Ground state of 16 particles with the Yukawa repulsion exp(−2r)/r in a 2D Mexican-hat trap

16 identical classical particles move in 2 dimensions, each with the energy U = ρ⁴/4 − ρ² at distance ρ from the centre. Each of the 120 pairs adds v = exp(−2r)/r, with r the straight-line distance. Enclose the lowest energy E₀ over all configurations.

Bounds, including the cost of any other n, are rounded outwards (lower ones down, upper ones up). Gaps come from the printed bounds.

The tangent in r² at r = 2.13 gives v ≥ 0.024067 − 0.0038435r² (rounded outwards). As Σ_pairs r² ≤ 16 Σρ², each particle is left with U − 0.061496ρ² ≥ −1.1268, and E₀ ≥ −15.15. A regular 16-gon at ρ = 1.6 has the distances 0.624, 1.225, 1.778, 2.263, 2.661, 2.956, 3.139, 3.2. Unrounded, they give v = 0.4596, 0.07053, 0.01607, 0.004786, 0.001836, 0.0009148, 0.0005987, 0.0005192, with U = −0.9216, so E₀ ≤ −5.87.

The best of 600 numerical descents (4 mirror lines), with its particles grouped by ρ, and with distances and energies from the unrounded positions:
particles | ρ | azimuths φ (°) | nearest r | ΣU | Σv within
4 | 0.936 | 45 135 225 315 | 0.812 | −2.738 | 0.239
12 | 1.57 to 1.67 | 0 29 61 90 119 151 180 209 241 270 299 331 | 0.813 | −10.532 | 2.954
Pairs between rows add 2.957. The total, verified and rounded up, gives E₀ ≤ −7.120.

Let K(x, x′) = Σ_m K_m(ρ, ρ′) cos m(φ − φ′). If each K_m is a positive semidefinite form in a few functions of ρ, then Σ_ij K, with i = j included, is a sum of squares. Subtracting it and sharing the one-body terms among the pairs gives E₀ ≥ 120 min [v − 2K(x, x′) + W(x) + W(x′)] with W = [U − K(x, x)]/15. With functions adapted to the trial configuration above, a semidefinite program picks K at sampled positions, and the minimum is then bounded rigorously on small cells, and far out by the growth of U. Its dual, the relaxed optimum, is a pair distribution that no configuration need have. The table gives its (uncertified) particle count and mean ρ in zones cut midway between the rows above. Gaps are relative to 16a|v′(a)| = 10.2, with a = 0.812 the median nearest distance.
functions for m = 0, 1, … | relaxed optimum | lower bound | gap | seconds
3 2 1 1 | 0.02 at 0.78, 15.98 at 1.53 | −12.15 | 49% | 5.5
4 2 2 2 1 1 | 0.87 at 0.78, 15.13 at 1.57 | −9.70 | 25% | 5.6
5 4 3 3 2 2 1 1 1 | 2.12 at 0.93, 13.88 at 1.59 | −7.638 | 5.1% | 9.9
7 5 5 4 4 3 3 3 2 2 1 1 1 1 | 3.54 at 0.92, 12.46 at 1.63 | −7.173 | 0.52% | 14
9 7 7 6 6 5 5 5 4 4 3 3 3 2 2 2 1 1 1 | 3.63 at 0.91, 12.37 at 1.63 | −7.137 | 0.17% | 34

A harmonic costs nothing on a thin ring where its own sum vanishes. On the trial's largest row, the unrounded angles give Σ_ij cos m(φ − φ′) = 0, 0, 0, 0.28, 0, 0, 0, 0.98, 0, 0, 0, 139.22, 0, 0 for m = 1 to 14. Of the best kernel's gap of 0.017 (with shares from unrounded values), 20% is the trial's Σ_ij K, led by m = 0 (17%). Passing from sampled positions to whole cells loses 50%, and the rest is pairs above the minimum.

The number n of particles with ρ < 1.25 is 4 in the trial and 3.63 in the best kernel's relaxed optimum. Once n is fixed, pairs with two, one or no particles there can have separate minima. For n = 4 a new kernel gives 6 × (−0.051949) + 48 × (−0.058025) + 66 × (−0.061121) ≥ −7.131. One more kernel is made for n = 0 to 3 together and one for n = 5 to 16 together (93 s in all), and each n takes the best bound from any kernel, the earlier ones included:
n | E, at least
0 to 1 | −6.957
2 | −7.031
3 | −7.113
4 | −7.131
5 | −7.045
6 | −6.945
7 to 16 | −6.847
Every ground state thus has n = 4, and any other n costs at least 0.007 more. In all, −7.131 ≤ E₀ ≤ −7.120, a gap of 0.11% against the tangent's 79%.